Weighted clusters for the spin-1/2 ring-exchange model on the square-hexagon-dodecagon lattice with the short diagonals of its dodecagons, J = (1, 1, 1, 1), K = 0.2

Spins 1/2 sit on the infinite square-hexagon-dodecagon lattice with the short diagonals of its dodecagons. Its 2D cell has twelve sites (A1 to A12), and A9(1,0) is A9 shifted by (1,0) cells. Each cell's 30 bonds form four symmetry classes:
class 1, J₁ = 1: A1–A9(1,0), A2–A12(1,0), A3–A11(1,−1), A4–A10(0,1), A5–A6(−1,1), A7–A8(0,−1) (making dimers)
class 2, J₂ = 1: A1–A2, A3–A6, A4–A8, A5–A11, A7–A10, A9–A12 (making dimers)
class 3, J₃ = 1: A1–A3, A2–A8, A4–A11, A5–A12, A6–A7, A9–A10 (making dimers)
class 4, J₄ = 1: A1–A6, A1–A8, A2–A3, A2–A4, A3–A7, A4–A5, A5–A9, A6–A10, A7–A9, A8–A11, A10–A12, A11–A12 (short diagonals, making hexagons)
H = Σ J Sᵢ·Sⱼ + K Σ R counts each bond once, with K = 0.2 and ħ = 1. Each cell has a term R on the rings A1–A2–A12(1,0)–A9(1,0), A3–A6–A5(1,−1)–A11(1,−1) and A4–A8–A7(0,1)–A10(0,1). It is the cyclic permutation of the four spins plus its inverse. Bound the ground-state energy per site, e.

Bounds are rounded outwards (lower ones down, upper ones up). Unless stated otherwise, gaps and percentages come from the printed numbers.

Let c₁, c₂, c₃, c₄ be the means of ⟨S·S⟩ over each class and r that of ⟨R⟩ over the rings. Then e = 0.5 c₁ + 0.5 c₂ + 0.5 c₃ + c₄ + 0.05 r. One bond has S·S = −3/4, 1/4 at total spin 0, 1, with levels −0.75, 0.25. R lies between −2 and 2. Term by term, e ≥ −(5/2) × 0.75 − (1/4) × 0.4 = −1.9750.

Any state bounds e from above. These repeat a unit along the given cell vectors, perhaps with commuting or disjoint gates on top, so that interval arithmetic can evaluate them on the infinite lattice.
optimized unit | repeated by | e ≤
twelve unentangled spins | (1,0) (0,1) | −0.375 + 10⁻⁶
one 12-site cluster | (1,0) (0,1) | −0.5108
one 12-site cluster joined by three 4-site gates | (1,0) (0,1) | −0.5528

For Anderson's cluster bound, spread one cell's total couplings, 6 for c₁, 6 for c₂, 6 for c₃, 12 for c₄ and 0.6 for r, over the matching terms in a cluster, to make an operator W. Averaged over its symmetry copies, ⟨W⟩ = 12e in the ground state, so e ≥ λ/12 for its lowest eigenvalue λ. The weights can be tuned, and other terms added with weights that cancel over equivalent places, since neither changes that average. These are six of 48 clusters tried with tuned weights, each the best trade-off of bound and simplicity in its size range, except IV, picked as a weaker contrast:
I, A1 with its five neighbours and one further site: A1, A3, A2, A9(1,0), A8, A6, A12(1,0)
II, a class-2 bond with its six neighbours: A1, A2, A9(1,0), A12(1,0), A3, A8, A4, A6
III, A1 with its five neighbours and five further sites: A1, A3, A2, A9(1,0), A8, A6, A12(1,0), A10(1,0), A5(1,0), A7(1,0), A4
IV, a hexagon with six of its twelve neighbours: A1, A3, A11(1,−1), A4(1,−1), A10(1,0), A9(1,0), A2, A6, A7(1,0), A12(1,0), A5(1,−1), A8(1,−1)
V, a triangle with its seven neighbours and three further sites: A1, A3, A6, A11(1,−1), A5(1,−1), A7, A2, A9(1,0), A8, A10, A4(1,−1), A10(1,0), A12(1,0)
VI, a square with its eight neighbours and four further sites: A1, A2, A12(1,0), A9(1,0), A3, A8, A5(1,0), A10(1,0), A4, A6, A7(1,0), A11(1,0), A7, A11, A4(1,0), A6(1,0)

The table has certified lower bounds on e, with the number of free weights in brackets. The gap is from a row's best bound to the best trial state's energy, relative to 0.5653, that state's depth below the infinite-temperature energy 0.0125.
cluster | sites | bonds by class | equal weights | tuned weights | added pair terms | added four-site terms | gap | seconds
I | 7 | 2+3+2+3 | −0.8297 | −0.6771 (6) | −0.6730 (9) | −0.6697 (27) | 21% | 0.1
II | 8 | 2+4+2+4 | −0.7438 | −0.6658 (3) | none free | none free | 20% | 0.1
III | 11 | 2+5+4+7 | −0.7099 | −0.6578 (14) | −0.6556 (36) | not run | 18% | 1
IV | 12 | 6+6+3+6 | −0.7844 | −0.7843 (1) | none free | none free | 41% | 0.2
V | 13 | 5+5+5+7 | −0.7017 | −0.6466 (19) | −0.6336 (53) | not run | 14% | 5
VI | 16 | 2+6+8+12 | −0.7058 | −0.6426 (4) | −0.6274 (7) | not run | 13% | 18
On VI, tuned weights close 41% of the gap from −0.7058 and added pair terms 9.9%. The 11 sites of III beat the 12 of IV by 0.1287.

Number the sites of VI from 1 to 16. Each row's terms share its weight evenly.
for | terms | equal weight | mean in a ground state of that W | tuned weight
c₁ | 1–4, 2–3 | 6 | −0.450 | 6
c₂ | 1–2, 3–4 | 2 | −0.071 | 3.9
c₂ | 5–10, 6–9, 7–12, 8–11 | 4 | −0.013 | 2.1
c₃ | 1–5, 2–6, 3–7, 4–8 | 3 | −0.042 | 5.6
c₃ | 9–14, 10–13, 11–16, 12–15 | 3 | −0.023 | 0.4
c₄ | 1–6, 2–5, 3–8, 4–7 | 4 | −0.167 | 6.2
c₄ | 1–10, 2–9, 3–12, 4–11 | 4 | −0.440 | 4.9
c₄ | 5–13, 6–14, 7–15, 8–16 | 4 | −0.689 | 0.9
r | 1–2–3–4 | 0.6 | −0.339 | 0.6
Equal weights let c₄ be −0.689 on 5–13 but −0.167 on the equivalent 1–6. Tuning gives these two terms the weights 0.23 and 1.6, and both means become −0.376 in a mixture of the tuned W's lowest states. For total Sᶻ = 0, 1, 2, 3, 4, W's lowest levels are −7.7118, −7.6656, −7.6158, −7.3498, −6.8836, and no other sector goes below the least of them. With these rounded weights, interval Cholesky factorization proves W ≥ −7.7118, so e ≥ −0.6427. The table's −0.6426 comes from a separate certificate, with the weights tuned to seven decimals.

That optimum still tells apart operators that the lattice makes equivalent. Added terms equalize the sets (a), (b) and (c) in turn.
set | added terms | mean just before its turn | weight
(a) | S·S on 9–10, 11–12 | −0.162 | −0.27
(a) | S·S on 13–14, 15–16 | 0.195 | 0.27
(b) | S·S on 1–14, 2–13, 3–16, 4–15 | 0.150 | −2.23
(b) | S·S on 5–9, 6–10, 7–11, 8–12 | 0.198 | 2.23
(c) | S·S on 1–13, 2–14, 3–15, 4–16 | 0.037 | −1.39
(c) | S·S on 5–6, 7–8 | 0.144 | 1.39
The nine earlier weights are now 6, 4.46, 1.54, 5.65, 0.35, 6.6, 5.22, 0.18, 0.6. With this rounding, W ≥ −7.5278, so e ≥ −0.6274, a gain of 0.0153. With unrounded weights, the three steps bring 26%, 16% and 58% of the gain.

So −0.6274 ≤ e ≤ −0.5528, which is 0.1778 to 0.2524 below the unentangled state's −0.375. Diagonalizing 12 sites with periods (1,0) (0,1) gives an uncertified −0.6204.
uncertified mean | optimum of cluster VI | best trial state | difference × coefficient in e
c₁ | −0.3290 | −0.3081 | 0.0105
c₂ | −0.0868 | 0.1459 | 0.1164
c₃ | −0.0629 | −0.2361 | −0.0866
c₄ | −0.3673 | −0.3513 | 0.0160
r | −0.4138 | −0.0463 | 0.0184
The last column adds up to 0.0747, which differs from cluster VI's gap of 0.0746 owing to rounding.

Retuning cluster V, without added terms, at other values of K gives these bounds, beside some of its uncertified means:
K | e ≥ | r
−0.4 | −0.7558 | 1.58
−0.2 | −0.6867 | 1.12
0 | −0.6488 | 0.39
0.4 | −0.6928 | −1.42
0.6 | −0.7718 | −1.70
1 | −0.9513 | −1.86
Used as a trial state at another K, the original ground state has energy e + (0.25 r)(K − 0.2), which can't be below that row's bound. Since e ≤ −0.5528, K = 1 gives r ≥ (−0.9513 + 0.5528)/0.2 ≥ −1.993 and K = −0.2 gives r ≤ (−0.6867 + 0.5528)/(−0.1) ≤ 1.339.